Lowest level of a quantum-well structure with 100 meV barriers

In this cross-section the outer rectangles reach to infinity. The inner columns are 6, 8 and 3 nm wide, and the inner rows, from the top, 3, 4 and 4 nm high.

  1    2    3    4    5
  6   [7]   8   [9]  10
 11  [12] [13] [14]  15
 16  [17]  18  [19] [20]
 21   22   23   24   25

Brackets mark the well material, with V = 0 and effective mass m = 0.06. Elsewhere V = 100 meV and m = 0.067. Bound the lowest level E of −∇·c∇ + V in the plane, where c = (38.1/m) meV·nm², and its binding energy below the continuum of the quantum wells. Where is the coarse lower bound's slack?

Bounds, including those on the binding energy, are rounded outwards (lower ones down, upper ones up). Gaps and binding energies come from the printed bounds.

In meV and nm, c = 635.0 in the well and 568.7 outside. Motion along any one column or row costs at least that line's one-dimensional lowest level ε.

line | well widths | ε ≥
column 1, 6, 11, 16, 21 | no well | 100
column 2, 7, 12, 17, 22 | 11 nm | 23
column 3, 8, 13, 18, 23 | 4 nm | 62.8
column 4, 9, 14, 19, 24 | 11 nm | 23
column 5, 10, 15, 20, 25 | 4 nm | 62.8
row 1, 2, 3, 4, 5 | no well | 100
row 6, 7, 8, 9, 10 | 6 nm and 3 nm | 45.3
row 11, 12, 13, 14, 15 | 17 nm | 12.4
row 16, 17, 18, 19, 20 | 6 nm and unbounded | 0
row 21, 22, 23, 24, 25 | no well | 100

The outermost lines put the continuum's edge between 62.8348 and 62.8349. With ε as the potential along the other axis, and the smaller c throughout, the adiabatic bound is E ≥ 51.6 by columns and 33.8 by rows. Hard walls around a 6×11 nm rectangle give E ≤ 635.0×157π²/4356 ≤ 225.9, too high to show binding.

Hersch's method gives each shared border its own number p, and adds p∫ψ² over that border to the energy on one side and −p∫ψ² on the other, which changes nothing in total. Each rectangle then separates into intervals with these Robin coefficients at their ends (c∂ψ/∂n + pψ = 0), and E is at least the lowest rectangle's level. The table gives each interval's two coefficients and its ground state, with rounded constants and coordinates measured within the rectangle, and adds up the exact levels, each rounded down.

rectangle | x ends: ground state | y ends: ground state | level ≥
1 | (open, −112): exp(0.197x) | (−118, open): exp(−0.208y) | 100 − 22.1 − 24.5 = 53.4
2 | (112, 49): cos(0.199x − 0.78) | (−198, open): exp(−0.348y) | 100 + 22.4 − 69.0 = 53.4
3 | (−49, 15): cosh(0.107(8−x) + 0.25) | (−151, open): exp(−0.266y) | 100 − 6.6 − 40.1 = 53.3
4 | (−15, 98): cos(0.196x + 0.13) | (−197, open): exp(−0.346y) | 100 + 21.8 − 68.3 = 53.5
5 | (−98, open): exp(−0.172x) | (−130, open): exp(−0.229y) | 100 − 16.9 − 29.8 = 53.3
6 | (open, −185): exp(0.325x) | (−43, 118): cos(0.158y + 0.45) | 100 − 60.2 + 14.1 = 53.9
7 | (185, 72): cos(0.228x − 0.91) | (−64, 198): sin(0.179(3−y) + 0.52) | 33.0 + 20.3 = 53.3
8 | (−72, −19): cosh(0.160(8−x) − 0.21) | (−138, 151): sinh(0.236(3−y) + 1.4) | 100 − 14.7 − 31.7 = 53.6
9 | (19, 159): cos(0.279x − 0.11) | (−95, 197): sin(0.0784(3−y) + 0.25) | 49.5 + 3.8 = 53.3
10 | (−159, open): exp(−0.280x) | (−81, 130): sinh(0.0595(3−y) + 0.27) | 100 − 44.5 − 2.1 = 53.4
11 | (open, −189): exp(0.332x) | (26, 43): cos(0.170y − 0.26) | 100 − 62.9 + 16.4 = 53.5
12 | (189, 39): cos(0.208x − 0.96) | (46, 64): cos(0.202y − 0.34) | 27.4 + 25.8 = 53.2
13 | (−39, 21): cosh(0.0776(8−x) + 0.46) | (123, 138): cos(0.300y − 0.57) | −3.9 + 57.1 = 53.2
14 | (−21, 114): cos(0.193x + 0.17) | (37, 95): cos(0.217y − 0.26) | 23.6 + 29.8 = 53.4
15 | (−114, open): exp(−0.200x) | (−108, 81): cosh(0.204(4−y) + 0.87) | 100 − 22.9 − 23.6 = 53.5
16 | (open, −186): exp(0.327x) | (120, −26): cos(0.161y − 0.92) | 100 − 60.9 + 14.6 = 53.7
17 | (186, 87): cos(0.236x − 0.89) | (200, −46): sin(0.168y + 0.49) | 35.4 + 18.0 = 53.4
18 | (−87, −50): cosh(0.194(8−x) − 0.49) | (139, −123): sinh(0.210y + 1.3) | 100 − 21.5 − 25.2 = 53.3
19 | (50, 53): cos(0.228x − 0.33) | (190, −37): sin(0.179y + 0.54) | 32.9 + 20.3 = 53.2
20 | (−53, open): exp(−0.0835x) | (160, 108): cos(0.302y − 0.70) | −4.5 + 57.9 = 53.4
21 | (open, −110): exp(0.193x) | (open, −120): exp(0.211y) | 100 − 21.3 − 25.4 = 53.3
22 | (110, 59): cos(0.205x − 0.76) | (open, −200): exp(0.352y) | 100 + 23.7 − 70.4 = 53.3
23 | (−59, −25): cosh(0.148(8−x) − 0.31) | (open, −139): exp(0.244y) | 100 − 12.4 − 34.0 = 53.6
24 | (25, 27): cos(0.173x − 0.25) | (open, −190): exp(0.334y) | 100 + 16.9 − 63.5 = 53.4
25 | (−27, open): exp(−0.0475x) | (open, −160): exp(0.281y) | 100 − 1.3 − 45.1 = 53.6

Hence E ≥ 53.2, set by rectangles 12, 13 and 19. Subdividing tightens this. Each row below uses the optimal p on its grid for the lower bound, and Rayleigh–Ritz with piecewise biquadratic functions for the upper one. Those end in exponential tails.

parts per inner side | per open side | numbers p | lower | upper | gap/binding | time
1 | 1 | 40 | 53.44 | 54.50 | 12% | 10 ms
2 | 2 | 180 | 53.71 | 54.02 | 3.5% | 30 ms
4 | 4 | 760 | 53.845 | 53.903 | 0.65% | 90 ms
8 | 8 | 3120 | 53.880 | 53.895 | 0.17% | 0.4 s
16 | 17 | 13284 | 53.8904 | 53.8938 | 0.038% | 2.3 s

It binds by 8.9410 to 8.9445 meV (the table divides by the first), where the adiabatic bound allows 11.3 and the certificate 9.7.

With undivided rectangles, the best p makes all 25 levels equal, and their Lagrange multipliers act as probabilities. On the best trial state the 25 inequalities have a total slack of 53.8938 − 53.44 ≈ 0.45. The shares, uncertified, are:

rectangle | multiplier | trial probability | slack
12 | 19.0% | 20.1% | 4.6%
13 | 19.3% | 19.1% | 6.8%
17 | 11.4% | 11.8% | 5.3%
7 | 8.0% | 8.3% | 3.1%
18 | 7.2% | 7.5% | 11.3%
8 | 5.6% | 5.7% | 5.2%
20 | 4.9% | 3.7% | 12.7%
14 | 4.0% | 3.6% | 5.1%
19 | 2.7% | 2.6% | 5.6%
11 | 2.0% | 2.1% | 0.1%
15 | 2.2% | 2.0% | 17.2%
2 | 1.9% | 2.0% | 1.7%
22 | 1.7% | 1.8% | 1.8%
3 | 1.5% | 1.5% | 1.5%
16 | 1.4% | 1.4% | 1.2%
23 | 1.3% | 1.3% | 2.4%
9 | 1.3% | 1.2% | 0.7%
6 | 0.9% | 1.0% | 1.0%
25 | 1.4% | 1.0% | 2.6%
10 | 0.5% | 0.5% | 2.0%
24 | 0.4% | 0.5% | 0.8%
1 | 0.5% | 0.4% | 3.2%
21 | 0.4% | 0.4% | 3.0%
4 | 0.3% | 0.3% | 0.5%
5 | 0.2% | 0.2% | 0.6%